The anatomy of a DQG certificate for quartet FeF, (5e, 5o)

The bond length is set to 1.72 Å. H is the Coulomb Hamiltonian of 5 electrons in the 5 natural orbitals of a ⁴A₁ CASSCF/def2-SVP solution, with 15 inner orbitals (9 a₁, 3 b₁, 3 b₂) kept full. This finite model is defined by its integrals in double precision, and its lower bounds say nothing about the continuum.

Orbitals (C2v labels; main atomic weights):
1 (a₁): σ on Fe; Fe 3d 49%, Fe 4s 48%
2 (a₂): Fe 3dδ
3 (b₁), 4 (b₂): Fe 3dπ
5 (a₁): σ on Fe; Fe 3d 46%, Fe 4s 41%

The determinant Φ with occupations |21110⟩ and unpaired spins up lies at −1361.5152 hartree. E is H's lowest quartet eigenvalue, in millihartree (mEh) from there, and −E will be called the correlation energy. Which spin and symmetry blocks of the D, Q and G conditions carry the lower bound, and which squares hold its slack?

Energy bounds are rounded outwards (lower ones down, upper ones up). The gaps and percentages that follow come from the printed numbers, except the channels' shares in Φ and Ψ, which are rounded to add up to 100%.

⟨H⟩ is linear in the one- and two-electron density matrices (the moments), so its minimum under conditions that every state obeys is a lower bound, here certified in interval arithmetic. The minimizing moments are called the optimum. With annihilators a, occupations n = a†a and their total N, ⟨B†B⟩ ≥ 0 for any linear combination B of monomials aa (D), a†a† (Q) or a†a (G). For aaa (T1) or a†aa (T2), the three-electron terms cancel in ⟨B†B + BB†⟩ ≥ 0. T2′ is ⟨B†B + CC†⟩ ≥ 0, where C is of type a†aa and B adds single annihilators to it. The moments are averaged over the quartet (Φ's and Ψ's below, too), and obey the sum rules ⟨S²⟩ = 15/4 and ⟨X(N − 5)⟩ = 0 for X = 1 or a†a. So the 5 electrons form 5/2 singlet and 15/2 triplet pairs, as do the 5 holes. The singlet operators are P(p,q) = (a_p↑a_q↓ + a_q↑a_p↓)/√2, P(p,p) = a_p↑a_p↓ and C(p,q) = (a†_p↑a_q↑ + a†_p↓a_q↓)/√2, and the triplets are represented by R(p,q) = a_p↑a_q↑ and M(p,q) = a†_p↑a_q↓. Each condition thus splits into a singlet and a triplet channel, which are matrices with a row for each operator.

Full CI (6 ⁴A₁ functions) gives a state Ψ with the leading weights |21110⟩ 0.4717, |11111⟩ 0.3225, |01112⟩ 0.2058 and occupations 1.266, 1.000, 1.000, 1.000, 0.734. With such a weight, Φ may lie well above the Hartree–Fock determinant, which would make relative gaps look smaller. Ψ proves E ≤ −113.1731 and is numerically exact, so a lower bound's gap to that is its own slack. DQG gives E ≥ −115.059 in 0.02 s, a gap of 1.8859 mEh, or 1.7% of the correlation energy.

The multipliers found write H − L = Σ w B†B, with L the bound and w ≥ 0 in mEh, up to the sum rules and the spin average. So in Φ the squares add up to −L = 115.059 mEh. These are the largest, with the leading terms of each normalized B (all such details are uncertified).
block | terms of B that annihilate Φ | its other terms | w | ⟨B†B⟩ in Φ | product
D singlet A₁ | 0.69 P(1,5) + 0.60 P(5,5) + … | 0.41 P(1,1) | 197 | 0.17 | 33.5
G singlet A₁ | 0.67 C(1,5) + 0.31 C(5,5) | 0.46 C(5,1) + 0.31 C(1,1) − 0.27 C(3,3) − 0.27 C(4,4) − 0.08 C(2,2) | 126 | 0.21 | 26.5
Q singlet A₁ | 0.66 P†(1,5) + 0.60 P†(1,1) + 0.17 P†(2,2) + … | 0.42 P†(5,5) | 115 | 0.17 | 19.6
G singlet A₂ | 0.52 C(3,4) + 0.52 C(4,3) + 0.40 C(2,5) + … | −0.30 C(2,1) + 0.27 C(5,2) | 78.2 | 0.084 | 6.57
That is 75% of the sum.

In Ψ they add up to the gap, and the bound would be exact if every B annihilated Ψ. These are the largest there.
block | terms of B that annihilate Φ | its other terms | w | ⟨B†B⟩ in Ψ | product
G triplet A₁ | 0.74 M(1,5) + 0.33 M(5,5) + 0.33 M(1,1) | −0.46 M(5,1) + 0.16 M(2,2) | 11.5 | 0.11 | 1.27
G singlet B₁ | 0.59 C(2,4) + 0.54 C(4,2) − 0.36 C(3,5) + … | 0.24 C(3,1) − 0.24 C(5,3) | 40.7 | 0.0019 | 0.0773
G singlet B₂ | 0.59 C(2,3) + 0.54 C(3,2) − 0.36 C(4,5) + … | 0.24 C(4,1) − 0.24 C(5,4) | 40.7 | 0.0019 | 0.0773
G singlet A₂ | 0.52 C(3,4) + 0.52 C(4,3) + 0.40 C(2,5) + … | −0.30 C(2,1) + 0.27 C(5,2) | 78.2 | 0.00050 | 0.0391
That is 78% of the sum.

Each channel's share of those two sums, over all its squares before rounding, and the bound without it:
channel | rows | in Φ | in Ψ | E ≥ without it | factor on the gap
D singlet | 15 | 36% | 8% | −115.57 | ×1.27
D triplet | 10 | < 1% | < 1% | −115.059 | ×1.00
Q singlet | 15 | 24% | 6% | −115.30 | ×1.13
Q triplet | 10 | < 1% | < 1% | −115.059 | ×1.00
G singlet | 25 | 38% | 17% | −244.8 | ×69.8
G triplet | 25 | 2% | 69% | −115.24 | ×1.10

Without the G singlet, the optimum violates G, for example on orbitals 2 [Fe 3dδ] and 4 [Fe 3dπ]. Take B₁ = a†₄↑a₂↑ and B₂ = a†₄↓a₂↓.
rounded mean of | Ψ | optimum
B₁†B₁ = n₂↑(1−n₄↑) = n₂↑ − n₂↑n₄↑ | 0.167 | 0.001
B₂†B₂ = n₂↓(1−n₄↓) = n₂↓ − n₂↓n₄↓ | 0.167 | 0.001
B₁†B₂ = a†₂↑a₄↑a†₄↓a₂↓ = −a†₂↑a†₄↓a₄↑a₂↓ | −0.167 | −0.249
In the last column the cross term's size exceeds the Cauchy–Schwarz limit √(0.001×0.001) = 0.001. For B = B₁ + B₂, ⟨B†B⟩ = 0.001 + 0.001 − 2×0.249 = −0.496, against 0.000 in Ψ.

Without the D singlet, the optimum violates D, for example on orbitals 1, 5 [σ on Fe]. Take B₁ = a₁↓a₁↑ and B₂ = a₅↓a₅↑.
rounded mean of | Ψ | optimum
B₁†B₁ = n₁↑n₁↓ | 0.47166 | 0.65648
B₂†B₂ = n₅↑n₅↓ | 0.20581 | 0.25258
B₁†B₂ = a†₁↑a†₁↓a₅↓a₅↑ | −0.31156 | −0.43152
In the last column the cross term's size exceeds the Cauchy–Schwarz limit √(0.65648×0.25258) = 0.40720. For B = 2B₁ + 3B₂, ⟨B†B⟩ = 4×0.65648 + 9×0.25258 − 12×0.43152 = −0.27910, against 0.00021 in Ψ.

Without the Q singlet, the optimum violates Q, for example on orbitals 1 [σ on Fe], 2 [Fe 3dδ] and 5 [σ on Fe]. Take B₁ = a†₅↑a†₅↓, B₂ = a†₁↑a†₁↓ and B₃ = a†₂↑a†₂↓.
rounded mean of | Ψ | optimum
B₁†B₁ = (1−n₅↑)(1−n₅↓) = 1 − n₅↑ − n₅↓ + n₅↑n₅↓ | 0.47166 | 0.66255
B₂†B₂ = (1−n₁↑)(1−n₁↓) = 1 − n₁↑ − n₁↓ + n₁↑n₁↓ | 0.20581 | 0.30314
B₃†B₃ = (1−n₂↑)(1−n₂↓) = 1 − n₂↑ − n₂↓ + n₂↑n₂↓ | 0.00000 | 0.00027
B₁†B₂ = a₅↓a₅↑a†₁↑a†₁↓ = a†₁↑a†₁↓a₅↓a₅↑ | −0.31156 | −0.45080
B₁†B₃ = a₅↓a₅↑a†₂↑a†₂↓ = a†₂↑a†₂↓a₅↓a₅↑ | 0.00000 | 0.01421
B₂†B₃ = a₁↓a₁↑a†₂↑a†₂↓ = a†₂↑a†₂↓a₁↓a₁↑ | 0.00000 | −0.02005
For B = 2B₁ + 3B₂ + 3B₃, the last column gives ⟨B†B⟩ = 4×0.66255 + 9×0.30314 + 9×0.00027 − 12×0.45080 + 12×0.01421 − 18×0.02005 = −0.21909, against 0.00021 in Ψ.

Without the G triplet, the optimum violates G, for example on orbitals 2 [Fe 3dδ] and 5 [σ on Fe]. Take B₁ = a†₂↑a₂↓ and B₂ = a†₅↑a₅↓.
rounded mean of | Ψ | optimum
B₁†B₁ = (1−n₂↑)n₂↓ = n₂↓ − n₂↑n₂↓ | 0.500 | 0.500
B₂†B₂ = (1−n₅↑)n₅↓ = n₅↓ − n₅↑n₅↓ | 0.161 | 0.000
B₁†B₂ = a†₂↓a₂↑a†₅↑a₅↓ = a†₂↓a†₅↑a₅↓a₂↑ | −0.039 | −0.077
In the last column B₂ has a mean square of about zero, which by Cauchy–Schwarz leaves no room for such a cross term. For B = B₁ + 5B₂, ⟨B†B⟩ = 0.500 + 25×0.000 − 10×0.077 = −0.270, against 4.135 in Ψ.

Dropping a single symmetry block of G gives these lower bounds, and factors on the gap.
symmetry | rows | singlet | triplet
A₁ | 7 | −131.60 (×9.77) | −115.24 (×1.10)
A₂ | 6 | −154.6 (×22.0) | −115.059 (×1.00)
B₁ | 6 | −121.41 (×4.37) | −115.059 (×1.00)
B₂ | 6 | −121.41 (×4.37) | −115.059 (×1.00)

Adding three-index channels to DQG, one at a time:
added | rows | E ≥ | gap closed | seconds
T1 doublet | 40 | −113.1735 | 99.98% | 0.04
T1 quartet | 10 | −114.935 | 6.6% | 0.02
T2′ doublet | 130 | −113.1733 | 99.99% | 0.07
T2′ quartet | 50 | −114.191 | 46% | 0.03
all four | 230 | −113.1733 | 99.99% | 0.1